Boundary terms in a cluster bound for the spinless model with two repulsions on the zigzag ladder at n = 4/5

Spinless fermions move on an infinite one-dimensional lattice. The bonds are of three types:
  α (first neighbours): j–(j+1), with t = 1, V = 3
  β (second neighbours): j–(j+2), with t = 0.5, V = 1.5
  γ (farther pairs): j–(j+3), with t = 0, V = 1.5
Each site has six bonds.

  H = Σ_bonds [−t T_ij + V n_i n_j],

with T_ij = c†_i c_j + h.c. and n_i = c†_i c_i. There are n = 4/5 fermions per site, and e is the ground-state energy per site.

Take 7 consecutive sites, numbered 1 to 7. Which equalities between the means of equivalent operators raise its lower bound on e most, starting from equal weights?

Bounds are rounded outwards (lower ones down, upper ones up). Gaps and percentages come from the printed numbers.

Averaging a ground state over the lattice's symmetries keeps its energy and gives equivalent terms equal means. So if a cluster operator h has the same total coefficient, for each type of term, as one cell of H − μ Σ n_i, then e − 0.8μ = ⟨h⟩, which is at least the lowest level λ of h over all sectors of particle number. Each bound has its own best μ, and a cluster's means refer to a mixture of the lowest states of h with the right density. The cluster has the bonds α 12 23 34 45 56 67, β 13 24 35 46 57, γ 14 25 36 47. Equal weights give
  h = −(1/6)(T_12 + T_23 + T_34 + T_45 + T_56 + T_67) − 0.1(T_13 + T_24 + T_35 + T_46 + T_57) + 0.5(n_1 n_2 + n_2 n_3 + n_3 n_4 + n_4 n_5 + n_5 n_6 + n_6 n_7) + 0.3(n_1 n_3 + n_2 n_4 + n_3 n_5 + n_4 n_6 + n_5 n_7) + 0.375(n_1 n_4 + n_2 n_5 + n_3 n_6 + n_4 n_7) − μ[(1/7)(n_1 + n_2 + n_3 + n_4 + n_5 + n_6 + n_7)],
and e ≥ 2.8673 at μ ≈ 11.85. The largest sector has 35 states. Some of the means that should agree are (uncertified)
  T_12 0.001, T_23 0.119, T_34 0.500;
  n_1 n_2 0.956, n_2 n_3 0.723, n_3 n_4 0.052;
  T_13 0.029, T_24 0.122, T_35 0.169;
  n_1 n_3 0.760, n_2 n_4 0.156, n_3 n_5 0.592;
  n_1 n_4 0.165, n_2 n_5 0.719;
  n_1 0.999, n_2 0.957, n_3 0.761, n_4 0.166.

Upper bounds come from trial states. Uncorrelated sites, filled at random, have energy 3.84. A Hartree–Fock state in a quadrupled cell (densities that differ by up to 0.49 on equivalent sites) gives e ≤ 3.4023. Matrix-product states of bond dimension 16 and 40 give e ≤ 3.3605 and 3.3604. A gap is the distance from a lower bound to 3.3604, relative to the energy 3.84 − 3.3604 = 0.4796 gained over the uncorrelated sites.

If operators F and G are equivalent in the lattice, a multiple of F − G may be added to h, and the best one forces ⟨F⟩ = ⟨G⟩. Below, operators are averaged over the permutations generated by (1 7)(2 6)(3 5). For the five types of operator whose means disagree most, among simple ones on up to three orbitals, imposing just the most violated relation gives
  n_1 n_2 − n_3 n_4, with mean 0.904: e ≥ 3.1572;
  n_1 − n_4, with mean 0.833: e ≥ 3.1745;
  n_1 n_2 n_3 − n_3 n_4 n_5, with mean 0.712: e ≥ 3.1534;
  n_1 n_2 n_5 − n_1 n_4 n_5, with mean 0.666: e ≥ 3.0921;
  n_1 n_3 − n_2 n_4, with mean 0.604: e ≥ 2.9635.
Each step below makes such trials and keeps the best, reoptimizing all coefficients.
step | F | G | ⟨F⟩, ⟨G⟩ before | both after | lower bound | its rise as a share of the starting gap
1 | n_1 | n_4 | 0.999, 0.166 | 0.966 | 3.1745 | 62%
2 | n_1 n_2 n_4 | n_2 n_3 n_5 | 0.889, 0.038 | 0.400 | 3.3245 | 30%
3 | T_12 | T_23 | 0.356, 0.190 | 0.258 | 3.3328 | 1.7%
4 | n_1 T_35 | n_3 T_57 | 0.127, −0.004 | 0.053 | 3.3338 | 0.2%
5 | n_2 T_57 | n_1 T_46 | 0.147, 0.097 | 0.111 | 3.3354 | 0.3%
6 | n_2 T_46 | n_3 T_57 | 0.082, 0.038 | 0.054 | 3.3372 | 0.4%
7 | n_4 T_25 | n_2 T_14 | −0.188, −0.219 | −0.201 | 3.3376 | 0.1%
8 | n_2 T_56 | n_3 T_67 | 0.220, 0.208 | 0.222 | 3.3380 | 0.1%
9 | n_1 T_23 | n_2 T_34 | 0.244, 0.218 | 0.231 | 3.3384 | 0.1%
10 | n_3 T_47 | n_1 T_25 | −0.184, −0.194 | −0.187 | 3.3386 | 0.04%
11 | n_2 n_6 | n_1 n_5 | 0.664, 0.660 | 0.661 | 3.3387 | 0.02%
12 | n_4 T_13 | n_1 T_24 | 0.071, 0.065 | 0.064 | 3.3390 | 0.1%
13 | n_2 T_37 | n_1 T_26 | 0.090, 0.085 | 0.086 | 3.3390 | 0%

Steps 2, 4, 5, 6, 7, 8, 9, 10, 11, 12 and 13 bring in operators that h did not contain. Rounded to three decimals, the final certificate, at μ = 12.546, adds to h
  1.032(n_1 − n_4) + 0.28(n_1 n_2 n_4 − n_2 n_3 n_5) + 0.148(T_12 − T_23) − 0.079(n_1 T_35 − n_3 T_57) + 0.023(n_2 T_57 − n_1 T_46) + 0.148(n_2 T_46 − n_3 T_57) + 0.044(n_4 T_25 − n_2 T_14) − 0.025(n_2 T_56 − n_3 T_67) + 0.203(n_1 T_23 − n_2 T_34) + 0.066(n_3 T_47 − n_1 T_25) + 0.078(n_2 n_6 − n_1 n_5) + 0.107(n_4 T_13 − n_1 T_24) + 0.01(n_2 T_37 − n_1 T_26).
With 0, 1, 2, … fermions the lowest levels are about 0.00, −2.92, −4.57, −6.06, −6.47, −6.698, −6.699, −6.55. The proved minimum gives e ≥ −6.6988 + 12.546 × 0.8 = 3.3380. A separate certificate, not shown, has less rounded coefficients, and its own minimum over all particle numbers gives 3.3390.

Optimizing the weights of H's terms imposes 12 relations and gives 3.3390. Whole families add next to nothing to that. The trials were of T_ij, n_i n_j, n_k T_ij and n_k n_i n_j, alone and in combination.

The gap 0.0214 of the best bound splits among the terms of H by the difference of their uncertified means:
term | coefficient per site | mean in the bound | in the best trial state | part of the gap
T_ij on α bonds | −1 | 0.2361 | 0.2691 | −0.033
n_i n_j on α bonds | 3 | 0.6009 | 0.6006 | −0.001
T_ij on β bonds | −0.5 | 0.0660 | −0.0383 | 0.052
n_i n_j on β bonds | 1.5 | 0.6028 | 0.6026 | −0.0003
n_i n_j on γ bonds | 1.5 | 0.6009 | 0.6030 | 0.003

Result: 3.3390 ≤ e ≤ 3.3604, a gap of 4.5%. The lower bound comes from the separate certificate for step 13. The best mean-field energy found, 3.4023, is too high by 0.0419 to 0.0633.